8 repelling beads joined by 11 springs into two beads bridged by strands of 1, 2, 2, 3 and 3 springs

Classical beads a to h move in a plane. Each of the springs ab, af, bc, bd, be, bh, cd, ce, cf, cg, gh has the energy r²/2, and each of the 28 pairs of beads adds 1/r, r being their distance. Springs can cross. Enclose the lowest energy E₀.

Bounds are rounded outwards (lower ones down, upper ones up) after allowing for numerical error, which can move even a round value, the best c is rounded down, and energies in other dimensions are rounded up. Unless stated otherwise, gaps come from the printed bounds.

For any w > 0, 1/r ≥ m(w) − wr²/2 with m = (3/2)w^(1/3), and equality at w = 1/r³. Giving each pair a weight w leaves Σ m(w) plus a quadratic form in the positions, with the matrix Ω = L − L(w), where L is the springs' graph Laplacian and L(w) that of the weights. So Ω ⪰ 0 proves E₀ ≥ Σ m(w).

Equal weights. The degrees are 2, 5, 5, 2, 2, 2, 2, 2, and det(λ − L) = λ(λ − 1)(λ − 2)(λ − 3)(λ² − 7λ + 8)(λ² − 9λ + 16). Its lowest nonzero root, 1, must cover the eigenvalue 8w of L(w), so w = 0.125 and E₀ ≥ 20.99.

Paths. There are 11, 15, 2 pairs at graph distances D = 1, 2, 3. Try w = c/D³. By Cauchy–Schwarz a pair's r² is at most D times the sum of r² along a shortest path, so it loads each spring there by c/D², shared equally among such paths. The loads, divided by c, are
ab bh cf cg: 1 + 4/4 + 1/9 = 2.1111
bd be cd ce: 1 + (5/2)/4 = 1.625
bc: 1 + 2/4 + (2/3)/9 = 1.5741
af gh: 1 + 1/4 + (2/3)/9 = 1.3241
Loads up to 1 keep Ω ⪰ 0, so c ≈ 0.4737. The unrounded c gives m ≈ 1.1693, 0.5846, 0.3898 and E₀ ≥ 22.41. Testing Ω directly allows c = 0.5885, for 24.09.

Free weights. E is convex in the Gram matrix of the beads, so its minimum in 7 dimensions is easy to find, and its unrounded distances give the best w, here rounded down.
pairs | D | r | w | m | r in 2D
ab bh cf cg | 1 | 1.399 | 0.365 | 1.0720 | 1.37–1.59
af gh | 1 | 1.127 | 0.698 | 1.3306 | 1.03
bc | 1 | 1.012 | 0.966 | 1.4828 | 0.78
bd be cd ce | 1 | 1.203 | 0.573 | 1.2459 | 0.91–1.52
ac bf bg ch | 2 | 1.760 | 0.183 | 0.8516 | 1.46–1.95
ad ae df dg dh ef eg eh | 2 | 2.090 | 0.109 | 0.7165 | 1.41–2.28
ah fg | 2 | 2.472 | 0.0661 | 0.6065 | 2.94
de | 2 | 1.690 | 0.206 | 0.8859 | 2.39
ag fh | 3 | 2.717 | 0.0498 | 0.5519 | 2.95–3.28
Ω has the diagonal 0.42, 1.792, 1.792, 0.212, 0.212, 0.42, 0.42, 0.42, and exact elimination finds only the positive pivots 0.420, 0.832, 1.64, 0.005, 0.004, 0.002, 0.005. So E₀ ≥ 25.75. Weights of 14 digits (<0.01 s) give 25.77, and with the best of 150 descents in 2D,
25.77 ≤ E₀ ≤ 26.81.

Relative to the upper bound, the gap is 22% with equal weights, 16% with paths, 10% with the best c and 3.9% with free weights. The relaxed optimum spans 4 dimensions (numerically), with Σx² = 6.11, 2.47, 1.78, 1.43 along its principal axes. The trial has Σx² = 8.82, 4.06. Of the gap, from unrounded values, 5.0% is the quadratic form Ω, and the tangents lose 95.0%, led by the rows of bd (31.8%), ad (23.2%) and de (11.8%). The best energies found in 1D (31.60) and in 3D (25.95) obey the same bound.